Binary alloy on the pyrochlore lattice, with V₁, V₂, V₃′, W₁ and W₂

The infinite pyrochlore lattice has sites (0,0,0), (1,1,0), (1,0,1), (0,1,1), repeated with periods (2,2,0), (2,0,2) and (0,2,2), with metric R² = x² + y² + z². Each site has an occupation n = 0 or 1, and H = Σ V nᵢnⱼ + Σ W nᵢnⱼnₖ, counting each pair once, with couplings labelled by symmetry class. A solute atom has n = 1, and a host atom n = 0. W₁ acts on every image of the equilateral triangle (0,0,0), (1,1,0), (1,0,1) (2 per site). W₂ acts on every image of the triangle (−1,−1,0), (0,0,0), (1,0,1) (6 per site).

class | R² | example | pairs per site
1 | 2 | (0,0,0) to (1,1,0) | 3
2 | 6 | (0,0,0) to (2,−1,1) | 6
3′ | 8 | (0,0,0) to (2,2,0), a site at its midpoint | 3

Bound the least energy per site E₀ at each concentration θ from 0 to 1, for (V₁, V₂, V₃′, W₁, W₂) = (6, 1, −1, 3, 2), (10, −4, −3, 1, −1), (10, −3, −1, −5, −1) and (−8, 1, 2, 3, 1).

With spatial averages θ = ⟨n⟩, P = ⟨nᵢnⱼ⟩ and T = ⟨nᵢnⱼnₖ⟩, the energy per site is E = 3V₁P₁ + 6V₂P₂ + 3V₃′P₃′ + 2W₁T₁ + 6W₂T₂. An inequality that holds in every state of a small cluster can be averaged over all the cluster's symmetry images. That makes it a linear constraint on these moments in any configuration, periodic or not. Below, a, b, c, … are the values on a cluster's sites, in order, and brackets give the classes of their pairs. Coexisting domains of two structures attain the chord between their points (θ, E). Kanamori's method proves a chord to be E₀ by writing E minus the chord as a sum of nonnegative terms.

For (6, 1, −1, 3, 2), E = 18P₁ + 6P₂ − 3P₃′ + 6T₁ + 12T₂. A search of periodic cells suggests these structures, with moments (θ, P₁, P₂, P₃′, T₁, T₂):
I: the pure host; (0, 0, 0, 0, 0, 0); E = 0
II: solute atoms only where x + y − z ≡ 2 mod 4 (4-site cell, space group R-3m); (1/4, 0, 0, 1/4, 0, 0); E = −3/4
III: solute atoms only where x ≡ 1 mod 2 (4-site cell, space group Imma); (1/2, 1/6, 1/6, 1/2, 0, 0); E = 5/2
IV: host atoms only where x − y + z ≡ 2 mod 4 (4-site cell, space group R-3m); (3/4, 1/2, 1/2, 3/4, 1/4, 1/4); E = 57/4
V: the pure solute; (1, 1, 1, 1, 1, 1); E = 39

On the pair a (0,0,0), b (2,2,0) [in class 3′], L₁ = ⟨b(1−a)⟩ = θ − P₃′ ≥ 0.
Chord I–II is exact, as E + 3θ = 3L₁ + 18P₁ + 6P₂ + 6T₁ + 12T₂ ≥ 0.
On the right triangle a (0,0,0), b (2,2,0), c (1,0,1) [ac in class 1; bc in 2; ab in 3′], the integer N = a−b+c has ⟨N⟩ = θ and ⟨N²⟩ = 3θ + 2P₁ − 2P₂ − 2P₃′, so N(N−1) ≥ 0 gives L₂ = θ + P₁ − P₂ − P₃′ ≥ 0.
On the tetrahedron a (−1,−1,0), b (0,0,0), c (1,0,1), d (0,1,1) [ab, bc, bd, cd in 1; ac, ad in 2], N = a+b+c+d has ⟨N⟩ = 4θ and ⟨N²⟩ = 4θ + 8P₁ + 4P₂, so (N−1)(N−2) ≥ 0 gives L₃ = 1 − 4θ + 4P₁ + 2P₂ ≥ 0.
Chord II–III is exact, as E − (13θ − 4) = L₁ + 2L₂ + 4L₃ + 6T₁ + 12T₂ ≥ 0.
On (−1,−1,0), (0,0,0), (1,0,1) [ab, bc in 1; ac in 2; abc in T₂], L₄ = ⟨(1−a)(1−b)(1−c)⟩ = 1 − 3θ + 2P₁ + P₂ − T₂ ≥ 0.
On (0,0,0), (1,1,0), (1,0,1) [all pairs in class 1; abc in T₁], L₅ = ⟨(1−a)(1−b)(1−c)⟩ = 1 − 3θ + 3P₁ − T₁ ≥ 0.
On the regular tetrahedron a (0,0,0), b (1,1,0), c (1,0,1), d (0,1,1) [all pairs in class 1], N = a+b+c+d has ⟨N⟩ = 4θ and ⟨N²⟩ = 4θ + 12P₁, so (N−2)(N−3) ≥ 0 gives L₆ = 3 − 8θ + 6P₁ ≥ 0.
On the tetrahedron a (−1,−1,0), b (0,0,0), c (1,0,1), d (0,1,1) [ab, bc, bd in class 1; abc, abd in T₂; bcd in T₁], L₇ = ⟨abcd + b(1−a)(1−c)(1−d)⟩ = θ − 3P₁ + T₁ + 2T₂ ≥ 0.
Chord III–IV is exact, as E − (47θ − 21) = 3L₁ + 6L₄ + 3L₅ + 4L₆ + 9L₇ ≥ 0.
On (−1,−1,0), (0,0,0), (1,0,1) [ab, bc in class 1; abc in T₂], L₈ = ⟨b(1−a)(1−c)⟩ = θ − 2P₁ + T₂ ≥ 0.
On the sites of L₅, ⟨a(1−b)(1−c) + b(1−a)(1−c) + c(1−a)(1−b)⟩ = 3θ − 6P₁ + 3T₁, so L₉ = θ − 2P₁ + T₁ ≥ 0.
Chord IV–V is exact, as E − (99θ − 60) = 3L₂ + 9L₄ + 51L₅ + 21L₈ + 57L₉ ≥ 0.

The formation energies E − 39θ are −21/2 (II), −17 (III) and −15 (IV). A linear program at fixed θ also bounds E₀, starting from the range that the one-site moment leaves each term alone (Fréchet's inequalities). The table gives its bound at the θ of II, III and IV as larger clusters are admitted, and the worst gap there, relative to the 165/32 by which IV beats a random arrangement with the same θ, which has E = 621/32.

θ | 1/4 | 1/2 | 3/4 | gap
each term alone (Fréchet) | −3/4 | −3/2 | 57/4 | 78%
plus L on ≤ 3 sites | −3/4 | 5/2 | 57/4 | 0
plus L on ≤ 4 sites | −3/4 | 5/2 | 57/4 | 0

For (10, −4, −3, 1, −1), E = 30P₁ − 24P₂ − 9P₃′ + 2T₁ − 6T₂. The candidates are:
I: θ = 0, E = 0
VI: solute atoms only at (0,0,0), (2,3,1), (3,1,2), (1,2,3), with periods (4,0,0), (0,4,0), (0,0,4) (16-site cell, space group P4₁32); (1/4, 0, 1/8, 0, 0, 0); E = −3
VII: solute atoms only where 2x + y ≡ 0, 3 mod 4 (8-site cell, space group P4₁22); (1/2, 1/6, 1/3, 1/6, 0, 1/12); E = −5
VIII: host atoms only at (0,0,0), (3,2,1), (1,3,2), (2,1,3), with periods (4,0,0), (0,4,0), (0,0,4) (16-site cell, space group P4₃32); (3/4, 1/2, 5/8, 1/2, 1/4, 3/8); E = −25/4
V: θ = 1, E = −7

On the sites of L₅, ⟨ab(1−c) + ac(1−b) + bc(1−a)⟩ = 3P₁ − 3T₁, so L₁₀ = P₁ − T₁ ≥ 0.
On the tetrahedron a (−1,−1,0), b (0,0,0), c (1,0,1), d (0,1,1) [ab in class 1; abc, abd in T₂; bcd in T₁], L₁₁ = ⟨ab(1−c)(1−d) + bcd(1−a)⟩ = P₁ + T₁ − 2T₂ ≥ 0.
On a (2,1,−1), b (0,0,0), c (2,2,0), d (1,0,1), e (0,1,1) [ac, bd, be, de in 1; ab, ad, cd, ce in 2; ae, bc in 3′], N = b+d+e−a−c has ⟨N⟩ = θ and ⟨N²⟩ = 5θ + 8P₁ − 8P₂ − 4P₃′, so N(N−1) ≥ 0 gives L₁₂ = θ + 2P₁ − 2P₂ − P₃′ ≥ 0.
Chord I–VI is exact, as E + 12θ = L₁₀ + 3L₁₁ + 12L₁₂ + 2P₁ + 3P₃′ ≥ 0.
On (0,0,0), (1,1,0), (2,−1,1) [ab in 1; ac, bc in 2], (a+b−c)(a+b−c−1) ≥ 0 gives L₁₃ = θ + P₁ − 2P₂ ≥ 0.
On the regular tetrahedron a (0,0,0), b (1,1,0), c (1,0,1), d (0,1,1), add these lines, whose means follow the arrows:
  −4(a + b + c + d) → −16θ
  4(ab + ac + ad + bc + bd + cd) → 24P₁
  −3(abc + abd + acd + bcd) → −12T₁
Over 2⁴ states the least sum is −4, so L₁₄ = 1 − 4θ + 6P₁ − 3T₁ ≥ 0.
Chord VI–VII is exact, as E − (−8θ − 1) = 3L₁₁ + 9L₁₂ + 3L₁₃ + L₁₄ + 2T₁ ≥ 0.
Chord VII–VIII is exact, as E − (−5θ − 5/2) = L₅ + (1/2)L₆ + 3L₁₁ + 9L₁₂ + 3L₁₃ ≥ 0.
Chord VIII–V is exact, as E − (−3θ − 4) = 4L₅ + 3L₉ + 3L₁₁ + 9L₁₂ + 3L₁₃ ≥ 0.
The formation energies E + 7θ are −5/4 (VI), −3/2 (VII) and −1 (VIII). At θ = 1/2 the linear program's bound, with Fréchet's inequalities always kept, drops from −5 to −61/10 without L₁₁, −13/2 without L₁₂ and −11/2 without L₁₃. No other single L matters there.

For (10, −3, −1, −5, −1), E = 30P₁ − 18P₂ − 3P₃′ − 10T₁ − 6T₂. The candidates are:
I: θ = 0, E = 0
VI: θ = 1/4, E = −9/4
V: θ = 1, E = −7

Chord I–VI is exact, as E + 9θ = 13L₁₀ + 3L₁₁ + 3L₁₂ + 6L₁₃ + 2P₁ ≥ 0.
Chord VI–V is exact, as E − (−(19/3)θ − 2/3) = 11L₁₀ + 3L₁₁ + 3L₁₂ + 6L₁₃ + (2/3)L₁₄ ≥ 0.
At θ = 1/4 the linear program's bound drops from −9/4 to −29/8 without L₁₀, −15/4 without L₁₁, −21/8 without L₁₂ and −11/4 without L₁₃. No other single L matters there.

For (−8, 1, 2, 3, 1), E = −24P₁ + 6P₂ + 6P₃′ + 6T₁ + 6T₂. The candidates are:
I: θ = 0, E = 0
IX: solute atoms only at (0,0,0), (1,1,0), (1,0,1), (0,1,1), with periods (4,0,0), (0,4,0), (0,0,4) (16-site cell, space group P-43m); (1/4, 1/8, 0, 0, 1/8, 0); E = −9/4
X: solute atoms only where y ≡ 0, 3 mod 4 (8-site cell, space group P-4m2); (1/2, 1/3, 1/6, 1/6, 1/4, 1/6); E = −7/2
XI: host atoms only where 3x − z ≡ 0, 1, 7, 8 mod 10 (20-site cell, space group I4₁/a); (3/5, 2/5, 4/15, 4/15, 1/5, 4/15); E = −18/5
XII: host atoms only at (0,0,0), (3,3,0), (3,0,3), (0,3,3), with periods (4,0,0), (0,4,0), (0,0,4) (16-site cell, space group P-43m); (3/4, 5/8, 1/2, 1/2, 1/2, 1/2); E = −3
V: θ = 1, E = 0

On (0,0,0), (1,1,0), (2,2,0) [ab, bc in 1; ac in 3′], (a−b+c)(a−b+c−1) ≥ 0 gives L₁₅ = θ − 2P₁ + P₃′ ≥ 0.
On a (2,1,−1), b (1,2,−1), c (0,0,0), d (1,1,0), e (2,2,0), f (1,0,1), g (0,1,1), add:
  6d → 6θ
  −3(ad + bd + cd + de + df + dg) → −18P₁
  ag + bf + ce → 3P₃′
  abd + ade + bde + cdf + cdg + dfg → 6T₁
  acd + adf + bcd + bdg + def + deg → 6T₂
Over 2⁷ states the least sum is 0, so L₁₆ = 2θ − 6P₁ + P₃′ + 2T₁ + 2T₂ ≥ 0.
Chord I–IX is exact, as E + 9θ = 3L₁₅ + 3L₁₆ + 6P₂ ≥ 0.
On a (2,1,−1), b (1,2,−1), c (0,0,0), d (1,1,0), e (2,2,0), f (1,0,1), g (0,1,1) [ab, ad, ae, bd, be, cd, cf, cg, de, df, dg, fg in 1; ac, af, bc, bg, ef, eg in 2; ag, bf, ce in 3′], N = a+b+c−2d+e+f+g has ⟨N⟩ = 4θ and ⟨N²⟩ = 10θ − 12P₁ + 12P₂ + 6P₃′, so (N−1)(N−2) ≥ 0 gives L₁₇ = 1 − θ − 6P₁ + 6P₂ + 3P₃′ ≥ 0.
Chord IX–X is exact, as E − (−5θ − 1) = 3L₁₆ + L₁₇ ≥ 0.
On the sites of L₁₇, N = a+b+c−2d+e+f+g has ⟨N⟩ = 4θ and ⟨N²⟩ = 10θ − 12P₁ + 12P₂ + 6P₃′, so (N−2)(N−3) ≥ 0 gives L₁₈ = 3 − 5θ − 6P₁ + 6P₂ + 3P₃′ ≥ 0.
Chord X–XI is exact, as E − (−θ − 3) = 3L₁₆ + L₁₈ ≥ 0.
On the sites of L₁₆, add:
  15d − 2(a + b + c + e + f + g) → 3θ
  −2(ab + ae + be + cf + cg + fg) − 7(ad + bd + cd + de + df + dg) → −54P₁
  3(ag + bf + ce) → 9P₃′
  3(abe + cfg) + 2(abd + ade + bde + cdf + cdg + dfg) → 18T₁
  3(acd + adf + bcd + bdg + def + deg) → 18T₂
Over 2⁷ states the least sum is −9, so L₁₉ = 3 + θ − 18P₁ + 3P₃′ + 6T₁ + 6T₂ ≥ 0.
Chord XI–XII is exact, as E − (4θ − 6) = L₁₈ + L₁₉ ≥ 0.
On the sites of L₁, L₂₀ = ⟨(1−a)(1−b)⟩ = 1 − 2θ + P₃′ ≥ 0.
Chord XII–V is exact, as E − (12θ − 12) = 6L₄ + 12L₈ + 6L₉ + 6L₂₀ ≥ 0.
The formation energies E are −9/4 (IX), −7/2 (X), −18/5 (XI) and −3 (XII). At θ = 1/2 the linear program's bound drops from −7/2 to −4 without L₁₆. No other single L matters there.

The searches whose results were kept took 0.5 s, with candidate clusters and inequalities already listed.